Two-mode Dicke model of 10 qubits

N = 10 qubits with Pauli matrices X, Y, Z couple to two untruncated modes through q = a + a†, q′ = b + b† and y = ΣXᵢ/√N. In units of a's quantum,
H = a†a + 2.25b†b + 2ΣZᵢ + 0.25qy + 0.2q′y.
Enclose the ground energy E over all spin sectors, and ⟨q²⟩.

Bounds and percentage ranges are rounded outwards (lower ends down, upper ends up). Gaps and percentage errors come from the printed numbers.

With |A|² = A†A, a†a = |a − a†|²/4 + q²/4 − 1/2, so the commuting coordinates x = (q, q′, y) have the potential xᵀKx/4, with K = [1, 0, 0.5; 0, 2.25, 0.4; 0.5, 0.4, 0]. The qubits' splitting is Δ = 4. If their total spin were an oscillator (Holstein–Primakoff), the squared frequencies would be the eigenvalues of diag(1, 2.25, 4)(K + diag(0, 0, 4)), so z³ − 22.0625z² + 99.6225z − 74.4975 = 0 and z ≈ 0.932, 4.94, 16.2. The unrounded roots estimate E as (Σ√z − 7.25)/2 − 20 ≈ −20.0193484. A product state with ⟨X⟩ = 0, and each mode in its best Gaussian state, gives E ≤ −20.000000. Ritz's method on 19470 permutation-symmetric states about it gives E ≤ −20.019323, a gain of C ≈ 0.0193.

From below, subtract |A|²/4 for one operator A on each mode and each qubit, as if the ground state were a Gaussian in x.
For a: A = (a − a†) + 0.979q − 0.008q′ + 0.101y. Its commutator leaves (0.979 − 1)/2 = −0.0105.
For b: A = 1.5(b − b†) − 0.012q + 1.494q′ + 0.096y. Its commutator leaves (2.241 − 2.25)/2 = −0.0045.
For a qubit: A = −icY + 2.002(X − y/√10) + (0.202q + 0.129q′ + 1.996y)/√10. Its own X has the weight 2.002 + (1.996 − 2.002)/10 = 2.0014, so c = 4/2.0014 ≈ 1.998601 makes the commutator supply 2Z. In the sum over the group, Σ(X − y/√N)² = N − y² and its cross terms cancel, so the group costs 10(c² + 2.002²)/4 ≤ 20.006025.
Let W's rows be the linear forms in x that end each A. What is left of K is
K + diag(0, 0, 2.002²) − WᵀW = [0.000611, −0.000298, −0.000919; −0.000298, 0.001259, −0.0001; −0.000919, −0.0001, 0.004571].
That is positive semidefinite, with the nonzero pivots 6.1e-4, 0.0011, 0.0029, so E ≥ −0.0105 − 0.0045 − 20.006025 = −20.021025.

With more digits, and with parts of W left out:
restriction | lower bound | gap/C | time
no x in the modes' A (adiabatic) | −21.626 | 83 | 10 ms
W diagonal | −20.488 | 24 | 10 ms
no q or q′ in the qubits' A | −20.082 | 3.2 | 10 ms
no y in the modes' A | −20.0262 | 0.36 | 10 ms
no restriction | −20.019336 | 6.7e-4 | 10 ms
The oscillator estimate is too low by 0.064% to 0.14% of C.

Re-optimized squares give H + 0.002q² ≥ −20.017276 and H − 0.002q² ≥ −20.021404. Subtracting E ≤ −20.019323 and dividing shows 1.0235 ≤ ⟨q²⟩ ≤ 1.0405 in the ground state, where a's vacuum has 1.

With one thing changed, and C taken afresh in each row:
change | product state's energy (⟨X⟩ = 0) | oscillator estimate | E | gap/C
mode–qubit couplings × 0.25 | −20.0000000 | −20.0011829 | [−20.0011844, −20.0011828] | 0.0014
× 0.5 | −20.0000000 | −20.0047522 | [−20.0047523, −20.0047507] | 3.4e-4
× 0.75 | −20.0000000 | −20.0107705 | [−20.0107675, −20.0107630] | 4.2e-4
× 1.5 | −20.000000 | −20.044926 | [−20.044850, −20.044784] | 0.0015
× 2 | −20.00000 | −20.08388 | [−20.08360, −20.08333] | 0.0032
each N × 4 | −80.0000000 | −80.0193484 | [−80.0193472, −80.0193422] | 2.6e-4
each N × 20 | −400.0000000 | −400.0193484 | [−400.0193501, −400.0193471] | 1.6e-4